Hydrogen in a hard sphere with a square-planar field

In atomic units and without spin, H = ½p² − 1/r + 0.0004(x⁴ − 6x²y² + y⁴) in the continuum ball r < 6, with ψ = 0 at its wall. Enclose E, the lowest level with L_z ≡ 0 mod 4, even parity in y and even parity in z. Levels are counted within that sector.

Bounds are rounded outwards (lower ones and floors down, upper ones up). Gaps come from the printed numbers.

Split off U = 0.0004(x⁴ − 6x²y² + y⁴), which is at least −0.5184 in the ball. The rest separates, and local energies bound its first levels:
level | orbital (m) | at least | with U = −0.5184
1 | 1s | −0.4993 | −1.0177
2 | 2s | 0.0127 | −0.5057
3 | 3d (0) | 0.1803 | −0.3381
4 | 3s | 0.6317 | 0.1133

Try f = (6 − r)Y(0, 0), where Y(ℓ, m) are normalized spherical harmonics with Condon–Shortley signs, taken real and going as cos mφ.
  (x⁴ − 6x²y² + y⁴)Y(0, 0) = r⁴[(8√35/105)Y(4, 4)], and ⟨r⁴⟩ = 1080/7.
With ⟨½p²⟩ = 5/36 and ⟨1/r⟩ = 5/12, E ≤ 5/36 − 5/12 ≤ −0.2777, and the variance is 0.08679. Temple's bound E ≥ ⟨H⟩ − variance/(ρ − ⟨H⟩) needs a floor ρ under level 2 but above ⟨H⟩, and −0.5057 is too low.

To raise it, replace U by sU − 0.5184(1 − s), so that every level rises with s. A floor ρ for one level then stays valid at larger s. There, each negative root of (H − ρ)v = μ(H − ρ)²v in a basis gives a floor ρ + 1/μ for one of the levels below (Lehmann). With 100 polynomials, and each s chosen beforehand from their Ritz values:
s | floor used | new floors, from level 1 | seconds, given the matrices
0.85 | 0.1133 for level 4 | −0.5771, −0.0680, 0.0994 | 0.004
1 | 0.0994 for level 3 | −0.4994, 0.0086 | 0.004
With ρ = 0.0086 as the floor for level 2, the single function f gives about −0.27778 − 0.08679/0.2864, so E ≥ −0.59.

Lehmann's lower bound is Temple's for the best mixture. Here it and Ritz's upper bound use polynomials in r, x, y and z that vanish at the wall, and Δ ≈ 0.508 is the distance to level 2.
degree | functions | Lehmann from 0.0086 | Ritz | gap/Δ | seconds, given the matrices
1 | 1 | −0.59 | −0.27 | 0.63 | 0.003
2 | 2 | −0.59 | −0.39 | 0.39 | 0.003
3 | 4 | −0.557 | −0.471 | 0.17 | 0.003
4 | 6 | −0.550 | −0.494 | 0.11 | 0.003
5 | 10 | −0.5065 | −0.4989 | 0.015 | 0.003
7 | 20 | −0.499399 | −0.499361 | 7.5e-5 | 0.003
9 | 35 | −0.49936320 | −0.49936302 | 3.5e-7 | 0.005
The first floor, −0.5057, is below E itself.

The best function has ⟨x⁴ − 6x²y² + y⁴⟩ ≈ −0.434 (f has 0), and its largest weights are 0.999926 on Y(0, 0), 7.3e-5 on Y(4, 4) and 3.7e-7 on Y(2, 0) (uncertified).

Scaling the applied field:
factor | steps in s | level 2's floor before | after | lower | upper
0.1 | 1 | −0.0392 | 0.0126 | −0.499279 | −0.499278
0.3 | 1 | −0.1429 | 0.0123 | −0.499285 | −0.499284
0.7 | 1 | −0.3502 | 0.0107 | −0.499320 | −0.499319
1 | 2 | −0.5057 | 0.0086 | −0.499364 | −0.499363
1.3 | 4 | −0.6613 | 0.0056 | −0.499424 | −0.499423